Is there a gap in a weighted Motzkin chain?

Each site of an infinite chain has the states |0⟩, |u⟩, |d⟩, and H = Σhᵢ, where hᵢ acts on 2 consecutive sites as P₁ + P₂ + P₃ + P₄, with orthogonal projectors on
P₁: |0u⟩ − 3|u0⟩
P₂: |d0⟩ − 3|0d⟩
P₃: |00⟩ − 4|ud⟩
P₄: |du⟩
Bound Δ, the infimum of the positive spectrum over all finite defects and domain walls between zero-energy states.

All bounds are rounded outwards (lower ones down, upper ones up). The percentage width comes from the printed bounds, as does the percentage after “at least”, which is rounded down.

The moves conserve the count N(u) − N(d). Up to period 3, the repeating patterns on which no term acts are u and d.

Upper bounds. H maps a finite defect in such patterns only to other shapes and positions of it, and any positive level among these is at least Δ (z is the Bloch phase per step, tried at ±1). A search of hundreds of defects for low levels gave these examples:
- …ddd uuu… cannot move. On it H = 1.
- …uuu 0 uuu… only hops, in steps of 1. On it 10H = 10 − 3z − 3z⁻¹. At z = 1 this is 2/5.
- …ddd 00 uuu… reaches more than 1000 shapes. Keeping 3, 10, 40, 200, 1000 of them, always adding the narrowest neighbour (widths up to 3, 4, 6, 13, 27), and minimizing ⟨H²⟩/⟨H⟩, which ignores zero modes, gives Δ ≤ 0.809, 0.210, 0.0500, 0.0492, 0.0492.

On 3 sites, h₁+h₂ splits the strings on which it acts into connected classes:
000 0ud u0d ud0: [[20,−40,0,−40], [−40,177,−51,0], [0,−51,306,−51], [−40,0,−51,177]]/170, eigenvalues 0, 163/170, 177/170, 2
00u 0u0 u00 uud udu (and 1 more with this spectrum): [[27,−51,0,0,−40], [−51,170,−51,0,0], [0,−51,163,−40,0], [0,0,−40,160,0], [−40,0,0,0,330]]/170, eigenvalues 0.0265, 0.623, 1, 1.38, …
0uu u0u uu0 (and 1 more with this spectrum): [[1,−3,0], [−3,10,−3], [0,−3,9]]/10, eigenvalues 0, 7/10, 13/10
0du d0u du0: [[19,−3,0], [−3,2,−3], [0,−3,19]]/10, eigenvalues 1/10, 19/10, 2
duu (and 1 more with this spectrum): 1

Lower bounds. Let εₘ be the least nonzero level of m consecutive terms with open ends. Terms more than 1 apart commute, so their products are ≥ 0, and ‖h‖ ≤ 1. Squaring the block and adding its translates, as Knabe did, then gives Δ ≥ (mεₘ − 1)/(m − 1), which no length below makes positive. More flexibly, a semidefinite program makes Σᵢⱼhᵢhⱼ/(m − |i − j|) − γΣhᵢ/m + Y⊗1 − 1⊗Y ≥ 0 on the block, where Y acts on the excited states of m − 1 terms, within each class of strings that they connect. Over all translates Y cancels and only distant products are missing, so H² ≥ γH and Δ ≥ γ.
m | largest matrix | εₘ ≥ | in the class of | unknowns in Y | γ | seconds
2 | 5 | 0.0264 | 00u | 4 | fails (≈ −0.94) | 0.01
3 | 12 | 0.00208 | 0000 | 50 | fails (≈ −0.12) | 0.03
4 | 30 | 0.00435 | 00000 | 371 | 0.00643 | 0.2
5 | 76 | 0.00651 | 000000 | 2625 | 0.0180 | 4
6 | 196 | 0.00866 | 0000000 | – | not run | 0.2

What mattered at m = 4. Each version of that inequality is limited by a worst block state (uncertified), whose products at distance 0, 1, … add up to about the best γ, in units of its energy.
version | % of its energy in the leading parts of h | products by distance | γ
Y = 0 | P₃: 50, P₄: 50, the rest: <1 | 1.000, −1.298, ≈0, ≈0 | none
no products beyond distance 1 | P₄: 51, P₃: 47, P₁: 1, P₂: 1 | 1.000, −1.401 | none
full | P₄: 60, P₃: 36, P₁: 2, P₂: 2 | 1.0000, −1.2891, 0.2871, 0.0085 | 0.00643

So 0.0180 ≤ Δ ≤ 0.0492, a width of 63% of the upper bound. The level ε₆ ≤ 0.00867, with 4, 20, 26, 26, 20, 4% of its energy on successive terms, lies at least 51% below Δ: the ends put it inside the bulk gap.